Rydberg blockade on a king's graph with vacancies (47 atoms), at detuning Δ = 2

47 atoms sit on a square grid of spacing 1 (dots are empty):
  .  1  2  3  4  .  5  6
  7  8  9 10 11 12 13 14
 15  . 16 17 18  . 19  .
 20 21  . 22 23 24 25 26
 27 28  . 29 30  .  . 31
  . 32 33 34 35  . 36  .
 37  . 38  . 39  . 40 41
 42  . 43 44 45 46  . 47
A radius of 1.6 blockades 107 pairs. No such pair may be doubly excited. In units of half the Rabi frequency, H = −Σ σˣᵢ − Δk on the allowed configurations, where k counts excited atoms and Δ = 2. Bound the lowest energy E₀.

Bounds, including those on Hψ/ψ, ⟨k⟩ and the cliques' levels, are rounded outwards (lower ones down, upper ones up). Widths come from the printed bounds.

Keeping the blockade only inside the cliques {1,2,8,9}, {3,4,10,11}, {5,6,13,14}, {7,15}, {12}, {16,17,22}, {18,23,24}, {19,25,26}, {20,21,27,28}, {29,30,34,35}, {31,36}, {32,33}, {37,42}, {38,43,44}, {39,45,46}, {40,41,47} enlarges the space, which can only lower the energy. Each clique is then a superatom whose drive grows as √size, with lowest level −(2 + √(4 + 4×4))/2 > −3.237, −(2 + √(4 + 4×3))/2 = −3, −(2 + √(4 + 4×2))/2 > −2.733 and −(2 + √(4 + 4×1))/2 > −2.415, so E₀ ≥ −5×3.237 − 6×3 − 4×2.733 − 2.415 = −47.532. Keeping it inside the larger parts {1…23} and {24…47}, with 5455 and 25,841 states, certified diagonalization gives E₀ ≥ −20.204 − 25.029 = −45.233.

Off-diagonal elements are ≤ 0, so E₀ ≥ min Hψ/ψ for any ψ > 0 (Barta). The N(k) configurations with k excitations leave at most F(k) atoms free to be excited. Take ψ = 0.97ᵏ. Then Hψ/ψ (last column) is lowest for an excited set that leaves the most free:
k | N | F | −k/0.97 − 2k − 0.97F ≥
0 | 1 | 47 | −45.59
1 | 47 | 45 | −46.69
2 | 974 | 42 | −46.81
3 | 11,768 | 40 | −47.9
4 | 92,347 | 37 | −48.02
5 | 496,272 | 34 | −48.14
6 | 1,876,490 | 31 | −48.26
7 | 5,050,940 | 27 | −47.41
8 | 9,684,478 | 24 | −47.53
9 | 13,112,283 | 21 | −47.65
10 | 12,314,891 | 18 | −47.77
11 | 7,801,302 | 15 | −47.9
12 | 3,198,079 | 12 | −48.02
13 | 795,617 | 9 | −48.14
14 | 107,576 | 5 | −47.29
15 | 6336 | 3 | −48.38
16 | 72 | 0 | −48.5
So this ψ gives E₀ ≥ −48.50. From above, ψ = 1.4ᵏ weights the rows by N×1.96ᵏ, mostly k = 7 (1.2%), k = 8 (4.4%), k = 9 (11.6%), k = 10 (21.3%), k = 11 (26.5%), k = 12 (21.3%), k = 13 (10.4%) and k = 14 (2.8%). The unrounded weights give ⟨k⟩ ≥ 10.880, so E₀ ≤ −(2 + 2/1.4)⟨k⟩ ≤ −37.30.

Now let ψ be any function of k. Barta gives E₀ ≥ −47.88 if every ratio r(k) = ψ(k+1)/ψ(k) has F(k)r(k) ≤ 47.88 − 2k − k/r(k−1). Rounding each down:
  r(0) = 47.88/47 → 1.0187
  r(1) = (47.88 − 2 − 1/1.0187)/45 → 0.9977
  r(2) = (47.88 − 4 − 2/0.9977)/42 → 0.997
  r(3) = (47.88 − 6 − 3/0.997)/40 → 0.9717
  then 0.9665, 0.9619, 0.9562, 0.9836, 0.9894, 0.9896, 0.9874, 0.9826, 0.9722, 0.9453, 1.0139, 1.0285
and finally 47.88 − 32 − 16/1.0285 ≈ 0.32 ≥ 0. This is a tridiagonal eigenproblem with squared off-diagonals (k+1)F(k) = 47, 90, 126, 160, 185, 204, 217, 216, 216, 210, 198, 180, 156, 126, 75, 48. Rayleigh's upper bound replaces F(k) by its mean (k+1)N(k+1)/N(k), giving 47, 82.9, 109, 126, 134, 136, 132, 123, 110, 93.9, 76.7, 59.0, 42.0, 26.5, 13.3, 2.91.

Barta's and Rayleigh's bounds, each optimized separately, with parameters counted after symmetry and widths relative to the 5.44 that driving provably gains below −32:
  ψ(k), from the two tridiagonal eigenvalues (16 parameters): [−47.88, −37.44], 192%
The larger parts do better from below, and narrow that to [−45.233, −37.44], 143%.

Elsewhere ψ(k) gives [−10.38, −9.30] at Δ = −4, [−27.85, −21.61] at Δ = 0 and [−322.35, −320.14] at Δ = 20. For large Δ the ends approach −16Δ − 48/Δ and −16Δ − 2.91/Δ.